A lower bound from an effective Hamiltonian: 4 electrons in 4 orbitals of N-methylformamide with its C3–O bond stretched to 2.70 Å

N-methylformamide (C₂H₅NO, SMILES CNC=O, with its heavy atoms numbered from the left), with its C3–O bond stretched from 1.21 to 2.70 Å. Its heavy atoms lie in the xy plane. Bond lengths in Å: N–C3 1.34. We keep 4 electrons in 4 localized RHF/6-31G orbitals, and freeze the other 28. Filled in the mean field: 1 = πz(N–C3), 2 = sp(C3). Empty: 3 = p(O), 4 = πz*(N–C3).
H = Σ h_pq E_pq + ½ Σ (pq|rs) (E_pq E_rs − δ_qr E_ps), where E_pq = a†_p↑ a_q↑ + a†_p↓ a_q↓. It is defined by these rounded integrals, in millihartree, with h_pq = h_qp and (pq|rs) = (qp|rs) = (rs|pq). Any others are small, and are set to zero.
h11 = −1699, h22 = −1676, h33 = −757, h44 = −1484, h14 = 53, h23 = −161
(11|11) = 565, (11|22) = 324, (11|33) = 166, (11|44) = 436, (22|22) = 619, (22|33) = 289, (22|44) = 488, (33|33) = 759, (33|44) = 209, (44|44) = 549
(12|12) = 11, (13|13) = 1, (14|14) = 105, (23|23) = 42, (24|24) = 58, (34|34) = 3
(11|14) = 99, (11|23) = 41, (22|14) = −88, (22|23) = 82, (33|14) = −24, (33|23) = −94, (44|14) = −50, (44|23) = 73
(12|13) = 2, (12|24) = −24, (12|34) = −5, (13|24) = −5, (13|34) = −1, (14|23) = −17, (24|34) = 13

The aim is a lower bound on the lowest singlet level of one symmetry from a small matrix. The search is for the few configurations that have to be treated exactly. The exact low levels and their states were computed first, by diagonalization. No proof relies on them, but they were used to pose the problem, and help to choose the symmetry, where to start, which bounds to try or keep and when to stop. A ket such as |2ud0⟩ is the normalized, spin-adapted configuration with those occupations n1, n2, …, where u and d are single electrons that raise and lower the running spin by ½ (Condon–Shortley phases, creators in orbital order). Numbers are shown rounded, so 0.00 need not be exactly zero, and bounds are rounded outwards. Any number whose inputs aren't all shown comes from unrounded values, and a list of the lowest or largest may stop within a tie.

Setting up
Every term of H conserves the parity of n2 + n3. E₁ ≤ E₂ ≤ … are the levels of H on the 12 singlet configurations of 4 electrons with n2 + n3 even.
Measure energies from ⟨2200|H|2200⟩ = 2h11 + 2h22 + (11|11) + (22|22) + 4(11|22) − 2(12|12) = −2·1699 − 2·1676 + 565 + 619 + 4·324 − 2·11 = −4292. The mean field of |2200⟩, F_pq = h_pq + Σ_r n_r [(pq|rr) − ½(pr|rq)], has F11 = −497, F22 = −420, F33 = 110 and F44 = 201, with the rest at most 1 in size.
The lowest diagonal energies:
  |2200⟩ at 0
  ⟨2ud0|H|2ud0⟩ = F33 − F22 − (22|33) + 2(23|23) = 110 + 420 − 289 + 2·42 = 325 (sp(C3) → p(O))
  ⟨u20d|H|u20d⟩ = F44 − F11 − (11|44) + 2(14|14) = 201 + 497 − 436 + 2·105 = 472 (πz → πz*)
  |udud⟩ at 499, |2002⟩ at 574, |uudd⟩ at 677

Round 1
Gershgorin's theorem, with positive weights w, comes from a square (w_g c_f ± w_f c_g)² in the amplitudes of each two coupled configurations. Outside a chosen model space, it puts H above the diagonal matrix G_f = H_ff − R_f/w_f, with R_f = Σ |H_fg| w_g over the others outside. If the model space has m configurations, then by min-max level m + 1 is at least the lowest row G_f.
Take |2200⟩ as the model space. To reach a target t, start at w = 1 and keep raising each weight to the first whole number above R_f/(H_ff − t).
Take the target t = 0.7 H_ff − 240, the best for the fold below of ten that were tried, each raised by bisection as far as limited weights allow. Five rows fall short, the worst needing 543/337.5 = 1.6 for |2ud0⟩, 530/443 = 1.2 for |uudd⟩ and 630/571 = 1.1 for |0ud2⟩. The weights settle at 34 for |2ud0⟩; 25 for |uudd⟩; 24 for |udud⟩; 22 for |0ud2⟩; 21 for |2020⟩; 19 for |u02d⟩; 18 for |u20d⟩; 13 for |0202⟩; 11 for |0022⟩; 5 for |2002⟩; 4 for |0220⟩. For example:
  |2ud0⟩: 325 − (247.5·21 to |2020⟩ + 105·22 to |0ud2⟩ + 3908 to 6 others)/34 = −11
Let i and j run over a model space, and on the span of the other configurations let H be at least a diagonal matrix with entries b_f > e. Completing the square in their amplitudes folds them into the effective Hamiltonian M_ij = H_ij − Σ_f H_if H_fj/(b_f − e) (Löwdin's partitioning). As H − e has no more negative eigenvalues than M − e, and M falls as e rises, level k is at least the lesser of e and M's k-th eigenvalue.
Fold into |2200⟩, with b_f = 0.7 H_ff − 240 and e = −45. This e is a round value near the best one, which was found numerically. The largest terms:
  |2020⟩: coupling 42; H_ff = 1366, b_f − e = 761
  |2002⟩: coupling 58; H_ff = 574, b_f − e = 207
  |udud⟩: coupling 22; H_ff = 499, b_f − e = 154
  |0202⟩: coupling 105; H_ff = 976, b_f − e = 488
Then:
  M11 = 0 − 105²/488 − 58²/207 − 22²/154 − … = −45.92
So E₁ ≥ −46.
A configuration with the coupling v to M's eigenvector costs the bound v²/(b_f − e), against a second-order estimate of v²/(H_ff − e). Moving it into the model space should save about the difference, but moving in a low configuration may instead raise every b_f.
Candidates:
  |2ud0⟩: H_ff = 325, v = 1.4, cost 0.062, estimate 0.005
  |2002⟩: H_ff = 574, v = 58, cost 16, estimate 5.4
  |udud⟩: H_ff = 499, v = 22, cost 3.1, estimate 0.89
  |0202⟩: H_ff = 976, v = 105, cost 23, estimate 11
Moving in each one, with a new scan of the targets for each, but keeping equal weights where they do nearly as well:
  |2ud0⟩, with equal weights: E₁ ≥ −32.1
  |2002⟩, with t = 0.7 H_ff − 240: E₁ ≥ −35.8
  |udud⟩, with t = 190: E₁ ≥ −37.0
  |0202⟩, with t = 140: E₁ ≥ −29.3

Round 2
Take |2200⟩ and |0202⟩ as the model space.
Take the target t = 140. Two rows fall short, needing 543/185 = 2.9 for |2ud0⟩ and 417/359 = 1.2 for |udud⟩. The weights settle at 6 for |2ud0⟩; 3 for |udud⟩; 2 for |u20d⟩, |uudd⟩, |0ud2⟩ and |2020⟩; 1 elsewhere. For example:
  |2ud0⟩: 325 − (247·2 to |2020⟩ + 105·2 to |0ud2⟩ + 393 to 6 others)/6 = 142
Fold into |2200⟩ and |0202⟩, with b_f = G_f and e = −29.3. The largest terms:
  |2020⟩: couplings 42, 0; H_ff = 1366, b_f − e = 479
  |2002⟩: couplings 58, 11; H_ff = 574, b_f − e = 379
  |u20d⟩: couplings 0, −211; H_ff = 472, b_f − e = 273
  |uudd⟩: couplings −21, −29; H_ff = 677, b_f − e = 174
  |0ud2⟩: couplings 0, 76; H_ff = 1104, b_f − e = 435
Then:
  M11 = 0 − 58²/379 − 42²/479 − 21²/174 − … = −17.3
  M22 = 976 − 211²/273 − 76²/435 − 29²/174 − … = 792.9
  M12 = 105 − 21·29/174 − 58·11/379 − 22·7/218 + … = 99.1
M's lower triangle:
  |2200⟩: −17.3
  |0202⟩: 99.1, 792.95
Its eigenvalues are −29.2 and 804.9. So E₁ ≥ −29.3.
The eigenvector for E₁ is (0.99, −0.12). Candidates:
  |2ud0⟩: H_ff = 325, v = 1.4, cost 0.012, estimate 0.006
  |2020⟩: H_ff = 1366, v = 41.7, cost 3.6, estimate 1.25
  |2002⟩: H_ff = 574, v = 56, cost 8.4, estimate 5.2
  |uudd⟩: H_ff = 677, v = −17, cost 1.7, estimate 0.41
  |udud⟩: H_ff = 499, v = 21, cost 2.0, estimate 0.835
Moving in each pair, with a new scan of the targets for each, but keeping equal weights where they do nearly as well:
  |2ud0⟩ and |2020⟩, with t = 330: E₁ ≥ −23.57
  |2ud0⟩ and |2002⟩, with t = 330: E₁ ≥ −23.16
  |2ud0⟩ and |uudd⟩, with equal weights: E₁ ≥ −23.56
  |2ud0⟩ and |udud⟩, with equal weights: E₁ ≥ −23.21
  |2020⟩ and |2002⟩, with t = 0.4 H_ff + 40: E₁ ≥ −22.69
  |2020⟩ and |uudd⟩, with equal weights: E₁ ≥ −24.52
  |2020⟩ and |udud⟩, with equal weights: E₁ ≥ −24.25
  |2002⟩ and |uudd⟩, with t = 0.6 H_ff − 90: E₁ ≥ −23.33
  |2002⟩ and |udud⟩, with t = 0.6 H_ff − 90: E₁ ≥ −23.08
  |uudd⟩ and |udud⟩, with t = 180: E₁ ≥ −25.95

Round 3
Take |2200⟩, |0202⟩, |2020⟩ and |2002⟩ as the model space.
Take the target t = 0.4 H_ff + 40. Three rows fall short, needing 278/155 = 1.8 for |2ud0⟩, 405/259 = 1.6 for |udud⟩ and 462/366 = 1.3 for |uudd⟩. The weights settle at 27 for |2ud0⟩; 22 for |udud⟩; 17 for |uudd⟩; 13 for |0ud2⟩; 11 for |u20d⟩; 8 for |u02d⟩; 4 for |0022⟩; 2 for |0220⟩. For example:
  |2ud0⟩: 325 − (105·13 to |0ud2⟩ + 62·22 to |udud⟩ + 1410 to 4 others)/27 = 172
Fold into |2200⟩, |0202⟩, |2020⟩ and |2002⟩, with b_f = 0.4 H_ff + 40 and e = −22.69. The largest terms:
  |2ud0⟩: couplings 1.4, 0, −247, 18; H_ff = 325, b_f − e = 193
  |u20d⟩: couplings 0, −211, 0, 34; H_ff = 472, b_f − e = 251
  |uudd⟩: couplings −21, −29, −29, 8.7; H_ff = 677, b_f − e = 333
  |u02d⟩: couplings 0, 0, 148, 1.4; H_ff = 1641, b_f − e = 719
  |0ud2⟩: couplings 0, 76, 0, 2.8; H_ff = 1104, b_f − e = 504
  |0022⟩: couplings 0, 42, 105, 1; H_ff = 1948, b_f − e = 842
Then:
  M11 = 0 − 22²/262.3 − 20.8²/333 − 1.4²/193 − … = −3.15
  M22 = 976 − 211²/251 − 76²/504 − 29²/333 − … = 782.99
  M33 = 1366 − 247²/193 − 148²/719 − 105²/842 − … = 1001.44
  M44 = 574 − 34²/251 − 18²/193 − 8.7²/333 − … = 567.33
  M24 = 11 + 211·34/251 + 29·8.7/333 − 76·2.8/504 + … = 39.86
M's lower triangle:
  |2200⟩: −3.15
  |0202⟩: 102.57, 782.99
  |2020⟩: 41.38, −8.07, 1001.44
  |2002⟩: 58.82, 39.86, 27.09, 567.33
Its eigenvalues are −22.68, 560.62, 805.52 and 1005.14. So E₁ ≥ −22.69.

A trial state for E₁
Let ψ be the normalized lowest state in a trial space of selected configurations, with the mean μ (an upper bound), the residual r = (H − μ)ψ and the variance σ² = |r|². Select |2200⟩, |0202⟩, |2020⟩ and |2002⟩. Then μ = −17.8 and σ² = 1300. Here ψ = 0.99|2200⟩ − 0.10|0202⟩ − 0.09|2002⟩ − 0.03|2020⟩.
The largest |r| are 21 on |udud⟩, 19 on |u20d⟩ and 17 on |uudd⟩. Add all above 10, and then any whose new residuals are above it, which takes the trial space from four to 11 configurations. Then μ = −20.998 and σ² = 0.392.

Result
So E₁ lies in [−22.69, −20.9], a window of 1.79. Diagonalization gives E₁ = −20.998 and E₂ = 224 (computed).